The monomer–dimer gas on the bilayer honeycomb lattice

The infinite bilayer honeycomb lattice has sites A, B, C and D in each cell (r₁,r₂). The bonds are A–B, A–C, A–C(−1,0), A–C(0,−1), B–D, B–D(−1,0), B–D(0,−1), C–D and their translates, where a bare letter means cell 0. Dimers cover bonds, no two sharing a site, with activity z = 1. Bound the pressure p = lim (ln Z)/N per site.

Bounds are rounded outwards (lower ones down, upper ones up). Gaps and percentages come from the printed numbers.

By Heilmann–Lieb the matching polynomial's roots are real, with squares x ≤ 4(4 − 1) = 12. So p is the mean of g(x) = ½ ln(1 + x), whose derivatives alternate in sign. By Godsil, ⟨xᵏ⟩ counts closed walks of length 2k on the tree of self-avoiding paths.

From any site, the paths of 1, 2, … steps number 4, 12, 36, 102, 294, and the closed walks of 2, 4, … steps 4, 4² + 4×3 = 28, 4³ + 2×4×12 + 4×3² + 36 = 232, then 2086 and 19684.
With three rings of 4 bonds per cell, the mean first departs from that on the tree of all non-reversing paths at k = 4: 2092 − 8×3/4 = 2086.

For k = 0, 1, …, the moments mₖ = ⟨xᵏ⟩ begin 1, 4, 28, 232, 2086, 19684, 191764, 1911004. The means of (12 − x)xᵏ begin 8, 20, 104, 698, 5348, 44444.

A Gauss, Radau or Lobatto rule replaces the spectrum by a few weighted nodes with the same moments up to order K, fixing none, one or both ends of x's range as nodes. The others are the roots of a polynomial that is orthogonal under the weight which vanishes at those ends. The rule integrates a Hermite interpolant of g, whose remainder has one sign, so rules with a node at 0 give lower bounds and the others upper bounds.
K = 1: Lobatto gives (2/3) g(0) + (1/3) g(12), so p ≥ 0.427.
   Gauss gives g(4), so p ≤ 0.805.
K = 2: Radau gives (3/7) g(0) + (4/7) g(7), so p ≥ 0.594.
   Radau gives (16/19) g(5/2) + (3/19) g(12) ≈ 0.5275 + 0.2025, so p ≤ 0.730.
K = 3: Lobatto gives (9/26) g(0) + (125/221) g(26/5) + (3/34) g(12) ≈ 0 + 0.516 + 0.113, so p ≥ 0.629.
   Gauss, from the roots of x² − 10x + 12, gives 0.6387 g(5 − √13) + 0.3613 g(5 + √13) ≈ 0.279 + 0.409, so p ≤ 0.688.
K = 4: Radau, from the roots of 6x² − 77x + 191, gives (51/191) g(0) + 0.4816 g((77 − √1345)/12) + 0.25143 g((77 + √1345)/12) ≈ 0 + 0.3546 + 0.2953, so p ≥ 0.649.
   Radau, from the roots of 18x² − 146x + 131, gives 0.5518 g((73 − √2971)/18) + 0.39567 g((73 + √2971)/18) + (51/971) g(12) ≈ 0.1950 + 0.4134 + 0.0674, so p ≤ 0.676.
K = 5: Lobatto, from the roots of 262x² − 2864x + 5749, gives 0.2313 g(0) + 0.44172 g(2.6495) + 0.29411 g(8.282) + (299/9109) g(12) ≈ 0 + 0.2859 + 0.3276 + 0.0421, so p ≥ 0.655.
   Gauss, from the roots of 34x³ − 536x² + 2079x − 1196, gives 0.4521 g(0.6940) + 0.3636 g(5.067) + 0.1843 g(10.00) ≈ 0.119 + 0.328 + 0.221, so p ≤ 0.668.
K = 6: Radau, from the roots of 598x³ − 11114x² + 58212x − 74729, gives 0.1919 g(0) + 0.3813 g(1.907) + 0.28497 g(6.3396) + 0.1418 g(10.34) ≈ 0 + 0.2034 + 0.2840 + 0.1722, so p ≥ 0.6596.
   Radau, from the roots of 2660x³ − 36874x² + 121608x − 56743, gives 0.404206 g(0.556853) + 0.3489833 g(4.213232) + 0.22601 g(9.092) + 0.020803 g(12) ≈ 0.089464 + 0.288121 + 0.261239 + 0.026679, so p ≤ 0.6656.

Gaps are relative to the last row's midpoint, p ≈ 0.662, and some odd K are skipped.
K | p ≥ | p ≤ | gap/p
6 | 0.6596 | 0.6656 | 0.91%
7 | 0.6608 | 0.6638 | 0.45%
8 | 0.6617 | 0.6633 | 0.24%
10 | 0.66230 | 0.66268 | 0.057%
12 | 0.662435 | 0.662532 | 0.015%
14 | 0.662468 | 0.662495 | 0.0041%
16 | 0.6624779 | 0.6624850 | 0.0011%
These rules and 16 exact moments took 1 s. The Mayer series begins 2 − 7 + 116/3 − 1043/4 ≈ −227.1, with growing terms. At K = 8, knowing only x ≤ 24 gives p ≤ 0.6636, and having no ceiling p ≤ 0.6638, which multiply the gap by 1.2 and 1.3.

The covered share of the sites is ρ = ⟨zx/(1 + zx)⟩. Its derivatives in x alternate too, and the rules without the top node are Padé approximants. These are the first few.
ρ ≤ 4z/(1 + 4z) = 0.8000
ρ ≥ 4z/(1 + 7z) = 0.5000
ρ ≤ (4z + 12z²)/(1 + 10z + 12z²) ≤ 0.6957
ρ ≥ (24z + 140z²)/(6 + 77z + 191z²) ≥ 0.5985
ρ ≤ (136z + 1192z² + 1196z³)/(34 + 536z + 2079z² + 1196z³) ≤ 0.6565
K = 16 gives 0.637391 ≤ ρ ≤ 0.637461. The Bethe approximation, which ignores rings, gives p ≈ 0.6614, and that lies 0.16% of p below the lower bound. As z → ∞, the upper rule for ½⟨ln x⟩ puts the entropy of close-packed dimers at most 0.3344 per site, where the Brègman–Kahn–Lovász bound ln(4!)/8 is 0.3973.